Counting the bound states of a sum of exponentials

A particle in three dimensions has H = −∇² + V with V = −12e^(−2r) − e^(−3r) (ħ²/2m = 1). How many levels E₀ < E₁ < … lie below the continuum among s states? Also enclose the highest of them.

Bounds are rounded outwards (lower ones down, upper ones up). Gaps and percentages come from the rounded numbers as printed.

All levels below are those among s states. On u = rψ, with u(0) = 0, H acts as −u″ + Vu. Put z = 1 − e^(−r) ∈ (0, 1), so that z′ = 1 − z and V = −13 + 27z − 15z² + z³. The continuum starts at 0, which is also the min–max value of any level that doesn't exist.

The Hulthén potential V₀ = −4/z has levels eₙ = −(4 + (n + 1)²)²/(2n + 2)² while (n + 1)² < 4, and a continuum from −4. Since
  z(V − V₀ − 4) = 4 − 17z + 27z² − 15z³ + z⁴ = (1 − z)[(z − 1/2)²(13 − z) + 3/4 + z/4] ≥ 0
min–max gives E₁ ≥ −4 + 4 = 0. So there is at most one level among s states.

Take u = (1 + z)φ with φ = z e^(−r), so that u′/φ = 1/z − 3z. Averaging over the normalized φ², ⟨zⁿ⁺¹⟩/⟨zⁿ⟩ = (n + 3)/(n + 5), so ⟨1/z²⟩ = 6, ⟨z⟩ = 3/5, ⟨z²⟩ = 2/5, ⟨z³⟩ = 2/7, ⟨z⁴⟩ = 3/14 and ⟨z⁵⟩ = 1/6. Then
  norm = ⟨1 + 2z + z²⟩ = 1 + 6/5 + 2/5 = 13/5
  kinetic = ⟨1/z² − 6 + 9z²⟩ = 6 − 6 + 18/5 = 18/5
  potential = ⟨−13 + z + 26z² − 2z³ − 13z⁴ + z⁵⟩ = −13 + 3/5 + 52/5 − 4/7 − 39/14 + 1/6 = −109/21
and E₀ ≤ (18/5 − 109/21)/(13/5) = −167/273 < −0.6117. That is below 0, so the count among s states is exactly one.

For real W(r), integrating ‖u′ + Wu‖² by parts gives H = A†A + U, with A = d/dr + W and U = V + W′ − W² (it is enough to treat u that vanish near r = 0). As A†A ≥ 0, E₀ ≥ inf U, and a number lies under U if the difference can be written with no negative term. With W = a/z + b, U = −(a² + a)/z² + (a − 2ab)/z − b² − 13 + 27z − 15z² + z³, and inf U is largest near a = −1.00 and b = 2.05. For W = 15/8 − 1/z,
  W′ = 1/z² − 1/z and W² = 1/z² − 15/(4z) + 225/64
  U = 11/(4z) − 1057/64 + 27z − 15z² + z³
  z(U + 13/10) = 11/4 − 4869z/320 + 27z² − 15z³ + z⁴ = (z − 5/12)²[(1 − z)(79/6 − z) + 65/48] + (1/2)(z − 2/3)² + 47/6912 + 97z/8640 ≥ 0
so E₀ ≥ −13/10 = −1.3.

So −1.3000 ≤ E₀ ≤ −0.6117, a gap of 111% of its binding energy. Numerically (uncertified) E₀ ≈ −0.61737. On the same scale the lower bound misses it by 111%, and the upper by 0.92%.